Casimir inequalities for the spin-(1, ½, 1) Heisenberg three-leg ladder

Each cell n ∈ ℤ has spins aₙ, bₙ and cₙ of lengths 1, ½ and 1 (ħ = 1), and

H = Σₙ [2 (aₙ·aₙ₊₁ + bₙ·bₙ₊₁ + cₙ·cₙ₊₁) + 3 (aₙ·bₙ + bₙ·cₙ)].

Bound the ground-state energy per cell, e, in exact rationals by adding angular momenta.

Bounds and percentage ranges are rounded outwards (lower ends down, upper ends up). The gap and percentages come from the printed bounds.

Averaged over n, let x = ⟨aₙ·aₙ₊₁ + cₙ·cₙ₊₁⟩/2, y = ⟨bₙ·bₙ₊₁⟩ and z = ⟨aₙ·bₙ + bₙ·cₙ⟩/2, so that e = 4x + 2y + 6z. A block here is two groups of spins, with one coupling inside each and one between them. The pairs in a group of total length A add up to [A(A + 1) − Σs(s + 1)]/2, and groups of lengths A ≥ B have a scalar product in [−B(A + 1), AB]. A block's lowest level, averaged over its images under the lattice's symmetries, is a linear inequality on the means, and a linear program combines these.

Single bonds give x ≥ −2, y ≥ −3/4 and z ≥ −1, so e ≥ −8 − 3/2 − 6 = −31/2 = −15.5.

Blocks of three spins:
- a₂·(a₁ + a₃) ≥ −1×(2 + 1), so x ≥ −3/2 (the last optimum had −2).
- b₁·(c₁ + b₂) ≥ −½×(3/2 + 1), so y + z ≥ −5/4 (was −7/4).
- b₁·(a₁ + c₁) ≥ −½×(2 + 1), so z ≥ −3/4 (was −1).
Then e = 4x + 2(y + z) + 4z ≥ −6 − 5/2 − 3 = −23/2 = −11.5. An optimal point is x = −3/2, y = −1/2, z = −3/4.

Blocks of four spins:
- a₂·(a₁ + b₂ + a₃) ≥ −1×(5/2 + 1), so 2x + z ≥ −7/2 (was −15/4).
- b₁·(a₁ + c₁ + b₂) ≥ −½×(5/2 + 1), so y + 2z ≥ −7/4 (was −2).
Then e = 2(2x + z) + 2(y + 2z) ≥ −7 − 7/2 = −21/2 = −10.5. An optimal point is x = −17/12, y = −5/12, z = −2/3. Such blocks of five or six gain nothing in x, y and z alone.

All two-group blocks of up to six among seven consecutive spins (ordered a₁, b₁, c₁, a₂, …), with 10 unknowns, stay at −21/2.

From above, take products of blocks in which two groups at full length are coupled to their least total spin. The projection theorem gives the moments, and a bond between blocks has their product. Periods of 1, 2 and 3 cells were searched.
- Single spins, repeated every two cells: point a₁, c₁, b₂ up and b₁, a₂, c₂ down. Then x = −1, y = −1/4 and z = −1/2, so e ≤ −15/2 = −7.5.
- Pairs: nothing lower was found.
- Up to five spins, repeated every two cells: couple a₁ + c₁ (spin 2) with b₁ to total spin 3/2, pointing up, so that, for example, ⟨a₁·b₁⟩ = −3/4, ⟨aᶻ₁⟩ = 9/10 and ⟨bᶻ₁⟩ = −3/10; likewise a₂ + c₂ with b₂, pointing down. Then x = −81/100, y = −9/100 and z = −3/4, so e ≤ −198/25 = −7.92.

Numerically, locally translation-invariant density matrices on 8 spins certify e ≥ −10.076 (1 s for the best cluster tried), and a matrix-product state of bond dimension 32 certifies e ≤ −9.573 (1 s). The gap between the rational bounds −21/2 and −198/25 is 2.58, about 27% of |e| ≈ 9.573. By the numerical bounds, the rational lower bound's own error is 16 to 36% of that gap.

The matrix-product state has x = −1.2575, y = −0.2520 and z = −0.6732 (uncertified). Its excess over −21/2, which includes its own error, is the sum of each inequality's slack times its multiplier:

inequality | slack | multiplier | product
2x + z ≥ −7/2 | 0.3118 | 2 | 0.6236
y + 2z ≥ −7/4 | 0.1516 | 2 | 0.3032

These products, from the rounded means, add up to 0.9268.

With coupling J on the z bonds, e = 4x + 2y + 2Jz. Other blocks then matter too:
- b₂·(b₁ + b₃) ≥ −½×(1 + 1), so y ≥ −1/2.
- b₂·(b₁ + a₂ + c₂ + b₃) ≥ −½×(3 + 1), so y + z ≥ −1.
- b₂·(b₁ + a₂ + b₃) ≥ −½×(2 + 1), so 2y + z ≥ −3/2.

J | optimal x, y, z | e ≥
0 to 2 | −3/2, −1/2, −1/2 | −7 − J
2 to 8 | −11/8, −1/4, −3/4 | −6 − (3/2)J